From DQ towards DQG, one inequality at a time: 1,2,5-thiadiazole (C₂H₂N₂S), (8e, 8o)

The model geometry is planar C2v, with these bond lengths in Å: C1–C2 1.41; C1–N2, C2–N1 1.31; each N–S 1.62; C1–H1, C2–H2 1.07. Angles: N2–C1–C2 113°, H1–C1–C2 127°. H is the Coulomb Hamiltonian of 8 electrons in the 8 natural orbitals of a ¹A₁ CASSCF/def2-SVP solution, with 18 inner orbitals (10 a₁, 2 b₁, 6 b₂) kept full. This finite model is defined by its integrals in double precision, and its lower bounds say nothing about the continuum.

Orbitals (C2v labels; main atomic weights):
1 (a₁): σ(C–N); N 2p 50%, C 2p 38%
2 (b₂): σ(C–N); N 2p 51%, C 2p 28%
3 (b₁): π(C–C, C–N); C 2p 70%, N 2p 30%
4 (a₂): π(C–N); N 2p 73%, C 2p 26%
5 (b₁): π*(C–N, N–S); N 2p 58%, C 2p 28%
6 (a₂): π*(C–C, C–N); C 2p 73%, N 2p 26%
7 (a₁): σ*(C–N); C 2p 33%, N 2p 28%, C 2s 18%
8 (b₂): σ*(C–N); C 2p 33%, N 2p 25%, C 2s 23%

The determinant Φ with occupations |22220000⟩ lies at −583.0059 hartree. E is H's lowest singlet eigenvalue, in millihartree (mEh) from there, and −E will be called the correlation energy. Starting from the DQ lower bound, how much does each short violated inequality of type G buy?

Energy bounds are rounded outwards (lower ones down, upper ones up). The gaps and percentages that follow come from the printed numbers.

⟨H⟩ is linear in the one- and two-electron density matrices (the moments), so its minimum under conditions that every state obeys is a lower bound, here certified in interval arithmetic. The minimizing moments are called the optimum. With annihilators a, occupations n = a†a and their total N, ⟨B†B⟩ ≥ 0 for any linear combination B of monomials aa (D), a†a† (Q) or a†a (G). The moments are spin-invariant, and obey the sum rules ⟨X(N − 8)⟩ = ⟨XS_z⟩ = 0 for X = 1 or a†a.

Full CI (468 ¹A₁ functions) gives a state Ψ with the leading weights |22220000⟩ 0.917, |22111100⟩ 0.021, |22202000⟩ 0.020, |22020200⟩ 0.0051, |11220011⟩ 0.0038, |21211010⟩ 0.0036 and occupations 1.981, 1.980, 1.950, 1.918, 0.084, 0.049, 0.021, 0.018. Ψ proves E ≤ −121.55 and is numerically exact, so a lower bound's gap to that is its own slack. DQ gives E ≥ −1153.5, a gap of 849% of the correlation energy, and DQG gives E ≥ −131.45 (8.1%, in 0.3 s). Each step below finds a few monomials that expose a violation in the last optimum, imposes the condition on all their combinations (a small block of its matrix), and minimizes again. Progress is given as a share of the way from DQ to DQG. Moments are uncertified, and those of the DQ optimum include the occupations 1.000, 1.000, 1.000, 1.000, 1.000, 1.000, 1.000, 1.000.

Step 1. The optimum violates G on orbitals 1, 2 [σ(C–N)], 3 [π(C–C, C–N)] and 4 [π(C–N)]. Take B₁ = a†₂↑a₄↓ and B₂ = a†₁↑a₃↓.
rounded mean of | Ψ | DQ
B₁†B₁ = (1−n₂↑)n₄↓ = n₄↓ − n₂↑n₄↓ | 0.007 | −0.151
B₂†B₂ = (1−n₁↑)n₃↓ = n₃↓ − n₁↑n₃↓ | 0.008 | −0.242
B₁†B₂ = a†₄↓a₂↑a†₁↑a₃↓ = −a†₁↑a†₄↓a₃↓a₂↑ | −0.002 | 1.188
The last column's −0.242 for B₂ is already impossible, and the cross term makes it worse. For B = B₁ − B₂, ⟨B†B⟩ = −0.151 − 0.242 − 2×1.188 = −2.769, against 0.019 in Ψ. Then E ≥ −1151.0, up by 2.5, and 0.2% of the way.

Step 2. The optimum violates G on orbitals 2 [σ(C–N)], 4 [π(C–N)], 6 [π*(C–C, C–N)] and 8 [σ*(C–N)]. Take B₁ = a†₂↑a₄↑ and B₂ = a†₈↓a₆↓.
rounded mean of | Ψ | after step 1
B₁†B₁ = (1−n₂↑)n₄↑ = n₄↑ − n₂↑n₄↑ | 0.009 | −0.245
B₂†B₂ = n₆↓(1−n₈↓) = n₆↓ − n₆↓n₈↓ | 0.023 | −0.247
B₁†B₂ = a†₄↑a₂↑a†₈↓a₆↓ = a†₄↑a†₈↓a₆↓a₂↑ | −0.002 | −1.254
The last column's −0.247 for B₂ is already impossible, and the cross term makes it worse. For B = B₁ + B₂, ⟨B†B⟩ = −0.245 − 0.247 − 2×1.254 = −3.000, against 0.028 in Ψ. Then E ≥ −1147.8, up by 3.2, and 0.6% of the way.

Step 3. The optimum violates G on orbitals 1 [σ(C–N)] and 6 [π*(C–C, C–N)]. For B = a†₁↑a₆↑, B†B = (1−n₁↑)n₆↑ = n₆↑ − n₁↑n₆↑ has the mean 0.001 in Ψ, but −0.960 in that optimum. Then E ≥ −1140.6, up by 7.2, and 1.3% of the way.

Step 4. The optimum violates G on orbitals 1 [σ(C–N)], 4 [π(C–N)], 6 [π*(C–C, C–N)] and 7 [σ*(C–N)]. Take B₁ = a†₁↑a₆↑ and B₂ = a†₄↑a₇↑.
rounded mean of | Ψ | after step 3
B₁†B₁ = (1−n₁↑)n₆↑ = n₆↑ − n₁↑n₆↑ | 0.001 | 0.000
B₂†B₂ = (1−n₄↑)n₇↑ = n₇↑ − n₄↑n₇↑ | 0.002 | 0.000
B₁†B₂ = a†₆↑a₁↑a†₄↑a₇↑ = −a†₄↑a†₆↑a₇↑a₁↑ | 0.000 | 0.986
In the last column B₁ has a mean square of about zero, which by Cauchy–Schwarz leaves no room for such a cross term. For B = B₁ − B₂, ⟨B†B⟩ = 0.000 + 0.000 − 2×0.986 = −1.972, against 0.003 in Ψ. Then E ≥ −1138.7, up by 1.9, and 1.4% of the way.

Step 5. The optimum violates G on orbitals 3 [π(C–C, C–N)], 4 [π(C–N)] and 7, 8 [σ*(C–N)]. Take B₁ = a†₃↑a₈↑ and B₂ = a†₇↑a₄↑.
rounded mean of | Ψ | after step 4
B₁†B₁ = (1−n₃↑)n₈↑ = n₈↑ − n₃↑n₈↑ | 0.001 | 0.035
B₂†B₂ = n₄↑(1−n₇↑) = n₄↑ − n₄↑n₇↑ | 0.950 | 0.000
B₁†B₂ = a†₈↑a₃↑a†₇↑a₄↑ = −a†₇↑a†₈↑a₄↑a₃↑ | 0.000 | 0.962
In the last column B₂ has a mean square of about zero, which by Cauchy–Schwarz leaves no room for such a cross term. For B = B₁ − B₂, ⟨B†B⟩ = 0.035 + 0.000 − 2×0.962 = −1.889, against 0.951 in Ψ. Then E ≥ −1133.6, up by 5.1, and 1.9% of the way.

Step 6. The optimum violates G on orbitals 1, 2 [σ(C–N)] and 7, 8 [σ*(C–N)]. Take B₁ = a†₁↑a₂↑ and B₂ = a†₇↓a₈↓.
rounded mean of | Ψ | after step 5
B₁†B₁ = (1−n₁↑)n₂↑ = n₂↑ − n₁↑n₂↑ | 0.009 | 0.019
B₂†B₂ = (1−n₇↓)n₈↓ = n₈↓ − n₇↓n₈↓ | 0.009 | 0.000
B₁†B₂ = a†₂↑a₁↑a†₇↓a₈↓ = a†₂↑a†₇↓a₈↓a₁↑ | 0.002 | 0.998
In the last column B₂ has a mean square of about zero, which by Cauchy–Schwarz leaves no room for such a cross term. For B = B₁ − B₂, ⟨B†B⟩ = 0.019 + 0.000 − 2×0.998 = −1.977, against 0.014 in Ψ. Then E ≥ −1131.1, up by 2.5, and 2.2% of the way.

Step 7. The optimum violates G on orbitals 1 [σ(C–N)] and 3 [π(C–C, C–N)]. Take B₁ = a†₁↑a₃↑ and B₂ = a†₃↓a₁↓.
rounded mean of | Ψ | after step 6
B₁†B₁ = (1−n₁↑)n₃↑ = n₃↑ − n₁↑n₃↑ | 0.008 | −0.048
B₂†B₂ = n₁↓(1−n₃↓) = n₁↓ − n₁↓n₃↓ | 0.024 | −0.048
B₁†B₂ = a†₃↑a₁↑a†₃↓a₁↓ = a†₃↑a†₃↓a₁↓a₁↑ | 0.001 | −0.846
The last column's −0.048 for B₁ is already impossible, and the cross term makes it worse. For B = B₁ + B₂, ⟨B†B⟩ = −0.048 − 0.048 − 2×0.846 = −1.788, against 0.034 in Ψ. Then E ≥ −1126.6, up by 4.5, and 2.6% of the way.

Step 8. The optimum violates G on orbitals 3 [π(C–C, C–N)], 4 [π(C–N)], 5 [π*(C–N, N–S)] and 6 [π*(C–C, C–N)]. Take B₁ = a†₆↑a₄↑ and B₂ = a†₃↑a₅↑.
rounded mean of | Ψ | after step 7
B₁†B₁ = n₄↑(1−n₆↑) = n₄↑ − n₄↑n₆↑ | 0.949 | 0.219
B₂†B₂ = (1−n₃↑)n₅↑ = n₅↑ − n₃↑n₅↑ | 0.015 | 0.218
B₁†B₂ = a†₄↑a₆↑a†₃↑a₅↑ = a†₃↑a†₄↑a₆↑a₅↑ | 0.028 | 0.908
In the last column the cross term's size exceeds the Cauchy–Schwarz limit √(0.219×0.218) = 0.218. For B = B₁ − B₂, ⟨B†B⟩ = 0.219 + 0.218 − 2×0.908 = −1.379, against 0.908 in Ψ. Then E ≥ −1123.5, up by 3.1, and 2.9% of the way.

Step 9. The optimum violates G on orbitals 3 [π(C–C, C–N)], 4 [π(C–N)], 5 [π*(C–N, N–S)] and 6 [π*(C–C, C–N)]. Take B₁ = a†₅↓a₆↓ and B₂ = a†₃↑a₄↑.
rounded mean of | Ψ | after step 8
B₁†B₁ = (1−n₅↓)n₆↓ = n₆↓ − n₅↓n₆↓ | 0.023 | 0.140
B₂†B₂ = (1−n₃↑)n₄↑ = n₄↑ − n₃↑n₄↑ | 0.024 | 0.125
B₁†B₂ = a†₆↓a₅↓a†₃↑a₄↑ = a†₃↑a†₆↓a₅↓a₄↑ | 0.006 | 0.640
In the last column the cross term's size exceeds the Cauchy–Schwarz limit √(0.140×0.125) = 0.132. For B = B₁ − B₂, ⟨B†B⟩ = 0.140 + 0.125 − 2×0.640 = −1.015, against 0.035 in Ψ. Then E ≥ −1122.5, up by 1.0, and 3.0% of the way.

Step 10. The optimum violates G on orbitals 3 [π(C–C, C–N)], 4 [π(C–N)], 5 [π*(C–N, N–S)] and 6 [π*(C–C, C–N)]. Take B₁ = a†₃↑a₅↑ and B₂ = a†₄↓a₆↓.
rounded mean of | Ψ | after step 9
B₁†B₁ = (1−n₃↑)n₅↑ = n₅↑ − n₃↑n₅↑ | 0.015 | 0.058
B₂†B₂ = (1−n₄↓)n₆↓ = n₆↓ − n₄↓n₆↓ | 0.014 | 0.029
B₁†B₂ = a†₅↑a₃↑a†₄↓a₆↓ = −a†₄↓a†₅↑a₆↓a₃↑ | −0.005 | 0.459
In the last column the cross term's size exceeds the Cauchy–Schwarz limit √(0.058×0.029) = 0.041. For B = B₁ − B₂, ⟨B†B⟩ = 0.058 + 0.029 − 2×0.459 = −0.831, against 0.039 in Ψ. Then E ≥ −1122.1, up by 0.4, and 3.1% of the way.

Some later steps, taken in the same way:
step | type | the block's lowest eigenvalue | E ≥ | of the way | gap over −E
15 | G | −0.25 | −1101.8 | 5.1% | 806%
20 | G | −0.36 | −1069.8 | 8.2% | 780%
30 | G | −0.22 | −942.0 | 21% | 675%
40 | G | −0.24 | −861.6 | 29% | 609%

At step 10, withdrawing the block of step 1, 2, 3, 4, 5, 6, 7, 8, 9 or 10 would cost 18.0, 17.5, under 0.1, 7.1, 5.6, 0.8, 6.7, 1.3, 0.9 or 0.4 mEh. After step 40, the whole matrix still has an eigenvalue of −2.9 in G.